The Neumann gap of a polyomino of 25 squares

· A · · · · · ·
· B C D E F G H
I J K L M N · ·
O P Q R S · · ·
T U V W · · · ·
· X Y · · · · ·

With ∂ψ/∂n = 0 on the boundary of these 25 unit squares, the continuum −∇² has λ₁ = 0. Bound λ₂. Where is its eigenfunction steepest?

Bounds are rounded outwards (lower ones down, upper ones up). Widths come from the printed bounds.

Let m be the mean of ψ on a square. Over adjacent pairs, Σ(m − m′)² ≤ ∫|∇ψ|², and the variance within the squares is at most ∫|∇ψ|²/π². Adding the variances between and within them gives 1/λ₂ ≤ 1/a + 1/π², where a is the gap of the squares' graph Laplacian.

Dropping BJ, DL, EM, FN, OP, PQ, QR, RS, TU, UV, VW and XY leaves a tree. Join every pair of squares by its path. By Cauchy–Schwarz, 25/a is at most the largest total length of the paths through one link.

link | smaller side | sizes | each side's summed distances to it | total length
CK | ABCDEFGH | 8, 17 | 18, 39 | 8×17 + 17×18 + 8×39 = 754
JK | IJOPTUX | 7, 18 | 12, 46 | 7×18 + 18×12 + 7×46 = 664
CD | DEFGH | 5, 20 | 10, 59 | 5×20 + 20×10 + 5×59 = 595
KL | LMNRSW | 6, 19 | 8, 51 | 6×19 + 19×8 + 6×51 = 572
DE | EFGH | 4, 21 | 6, 79 | 4×21 + 21×6 + 4×79 = 526
EF | FGH | 3, 22 | 3, 100 | 3×22 + 22×3 + 3×100 = 432
IJ | IOT | 3, 22 | 3, 70 | 3×22 + 22×3 + 3×70 = 342
JP | PUX | 3, 22 | 3, 70 | 3×22 + 22×3 + 3×70 = 342
LM | MNS | 3, 22 | 2, 73 | 3×22 + 22×2 + 3×73 = 329
FG | GH | 2, 23 | 1, 122 | 2×23 + 23×1 + 2×122 = 313
KQ | QVY | 3, 22 | 3, 59 | 3×22 + 22×3 + 3×59 = 309
IO | OT | 2, 23 | 1, 92 | 2×23 + 23×1 + 2×92 = 253
PU | UX | 2, 23 | 1, 92 | 2×23 + 23×1 + 2×92 = 253
QV | VY | 2, 23 | 1, 81 | 2×23 + 23×1 + 2×81 = 231
LR | RW | 2, 23 | 1, 75 | 2×23 + 23×1 + 2×75 = 219
BC | AB | 2, 23 | 1, 71 | 2×23 + 23×1 + 2×71 = 211
GH | H | 1, 24 | 0, 145 | 24 + 145 = 169
OT | T | 1, 24 | 0, 115 | 24 + 115 = 139
UX | X | 1, 24 | 0, 115 | 24 + 115 = 139
VY | Y | 1, 24 | 0, 104 | 24 + 104 = 128
RW | W | 1, 24 | 0, 98 | 24 + 98 = 122
MN | N | 1, 24 | 0, 96 | 24 + 96 = 120
MS | S | 1, 24 | 0, 96 | 24 + 96 = 120
AB | A | 1, 24 | 0, 94 | 24 + 94 = 118

So a ≥ 25/754 and λ₂ ≥ 0.0330. The full Laplacian has the diagonal (1, 3, 3, 3, 3, 3, 2, 1, 2, 4, 4, 4, 4, 2, 3, 4, 4, 4, 2, 2, 4, 4, 2, 2, 2). With 0.155 taken off it, the pivots are 0.845, 1.66, 2.24, 2.40, 2.43, 2.43, 1.43, 0.148, 1.85, 2.50, 2.59, 2.66, 2.58, −0.232, 2.19, 2.79, 3.25, 3.88, 2.70, 1.23, 2.13, 2.77, 1.20, 1.21, 0.023. Only N's is negative, so a > 0.155 and λ₂ ≥ 0.152. From above, try a bilinear ψ with these corner values:

 · −5 −5  ·  ·  ·  ·  ·  ·
 · −5 −4  0  5 11 17 22 24
−7 −6 −4  0  4 10 15 22 24
−8 −7 −5 −2  2  7 11  ·  ·
−8 −8 −6 −4  0  3  ·  ·  ·
−9 −8 −7 −6 −4  ·  ·  ·  ·
 · −8 −8 −7  ·  ·  ·  ·  ·

Summed from A to Y, ∫|∇ψ|² = (4 + 16 + 96 + 124 + 222 + 196 + 226 + 24 + 12 + 30 + 88 + 120 + 220 + 196 + 4 + 30 + 52 + 120 + 154 + 4 + 16 + 28 + 112 + 4 + 12)/6 = 1055/3, ∫ψ² = (814 + 820 + 192 + 244 + 2136 + 6418 + 13108 + 19056 + 1770 + 1104 + 316 + 96 + 1300 + 4258 + 2164 + 1536 + 676 + 96 + 400 + 2452 + 1900 + 1204 + 496 + 2164 + 1770)/36 = 33245/18 and ∫ψ = −1/4. Without its mean, ψ gives λ₂ ≤ 0.191. On triangles of diameter h, Crouzeix–Raviart elements with Liu's correction, and conforming linear ones, give these lower and upper bounds:

h | edges | lower | upper | width/upper | time
1 | 164 | 0.164 | 0.188 | 13% | 10 ms
1/2 | 628 | 0.1699 | 0.1786 | 4.9% | 30 ms
1/4 | 2456 | 0.1722 | 0.1756 | 1.9% | 60 ms
1/8 | 9712 | 0.1731 | 0.1745 | 0.80% | 0.5 s (also bounding λ₃ to λ₆)

As the last mesh also gives λ₃ ≥ 0.424, the level is simple. An accurate trial state spends these percentages of its kinetic energy in each square, uncertified:

 · <1  ·  ·  ·  ·  ·  ·
 ·  1  4  7  9 12 11  2
 1  2  4  7 10  7  ·  ·
<1  1  3  6  6  ·  ·  ·
<1  1  2  3  ·  ·  ·  ·
 · <1  1  ·  ·  ·  ·  ·

F, G and M take 33% of it, on 12% of the area.